Ranking 4 shapes of H₆⁵⁺

Shape I: Sites 1–6 are fixed at (0,1,1), (1,0,0), (2,1,1), (2,3,1), (3,0,0) and (3,2,2), in units of 0.9/√3.
Shape II: Sites 1–6 are fixed at (0,0,0), (0,0,2), (0,0,4), (1,1,1), (1,1,3) and (1,1,5), in units of 0.9/√3.
Shape III: Sites 1–6 are fixed at (0,1,1), (1,0,0), (1,0,2), (1,2,2), (2,1,1) and (3,2,2), in units of 0.9/√3.
Shape IV: Sites 1–6 are fixed at (0,0,0), (1,1,1), (2,2,0), (2,2,2), (3,3,1) and (4,4,2), in units of 0.9/√3.
Each site holds a proton. An electron in ℝ³ has H = −½Δ − Σ Zᵢ/rᵢ in atomic units, Zᵢ being the 6 charges and rᵢ its distances to them. How do I, II, III and IV rank by the ground energy E, and by E + U with the nuclear repulsion U?

Bounds are rounded outwards (lower ones down, upper ones up). Differences and the percentage come from the printed bounds.

First, each one's point group, its repulsion, and the upper bound from an atomic orbital exp(−Zᵢrᵢ) on the best site:
I (C₁): U = 5/0.9 + 3/√1.08 + 2/√2.16 + 4/√2.97 + 1/1.8 is in [12.6797, 12.6798]. Site 3 feels the potential 3/0.9 + 2/1.04 ≈ 5.26, and gives E ≤ −4.21.
II (C₂h): U = 5/0.9 + 4/√1.08 + 3/√2.97 + 2/√4.32 + 1/2.7 is in [12.4779, 12.4780]. Site 2 feels the potential 2/0.9 + 2/1.04 + 1/1.72 ≈ 4.73, and gives E ≤ −3.98.
III (C₁): U = 7/0.9 + 4/√1.08 + 2/√2.16 + 1/√2.97 + 1/1.8 is in [14.1234, 14.1235]. Site 5 feels the potential 4/0.9 + 1/1.04 ≈ 5.41, and gives E ≤ −4.26.
IV (C₂h): U = 6/0.9 + 1/√1.08 + 3/√2.16 + 2/1.8 + 2/√5.13 + 1/√9.72 is in [11.9850, 11.9851]. Site 3 feels the potential 2/0.9 + 1/1.04 + 1/1.47 + 1/1.8 ≈ 4.42, and gives E ≤ −3.84.

By Lieb's monotonicity theorem, E can't fall if none of the 15 distances shrinks.
E(III) ≤ E(IV): sending III's sites 1–6 to IV's 2, 1, 3, 4, 5, 6 stretches R₁₅ from 1.04 to 1.47, R₁₆ from 1.72 to 2.26, R₂₃ from 1.04 to 1.47, R₂₄ from 1.47 to 1.8, R₂₅ from 0.9 to 2.26, R₂₆ from 1.8 to 3.12 and 2 more.

Write E = −k²/2. Relative to −½Δ + k²/2, each k/rᵢ has the eigenvalue 1/n on the nth shell of Sturmians (hydrogen orbitals with exponent k) about its site. Raising these to 1/(N+1) past shell N can only strengthen the attraction, and dropping them only weaken it, so finite matrices enclose E (Birman–Schwinger). The table has these enclosures, and how many of the 6 pairs they order.
N | I | II | III | IV | by E | by E+U | time
2 | [−5.45, −4.09] | [−5.42, −3.94] | [−5.87, −4.68] | [−5.35, −3.82] | 0 | 1 | 40 ms
4 | [−5.243, −5.170] | [−5.13, −4.98] | [−5.722, −5.657] | [−5.02, −4.83] | 5 | 5 | 70 ms
6 | [−5.230, −5.212] | [−5.106, −5.078] | [−5.711, −5.694] | [−4.994, −4.960] | 6 | 6 | 0.3 s
8 | [−5.2266, −5.2183] | [−5.101, −5.090] | [−5.7073, −5.6994] | [−4.988, −4.976] | 6 | 6 | 1.6 s

With the best bounds above, the differences in E are I − III in [0.472, 0.489], II − I in [0.117, 0.137] and IV − II in [0.102, 0.125]. So III < I < II < IV. The widest enclosure is 1.7% of the least difference between III and IV, 0.7114. The differences in E + U are II − IV in [0.367, 0.391], I − II in [0.065, 0.085] and III − I in [0.954, 0.971]. So IV < II < I < III.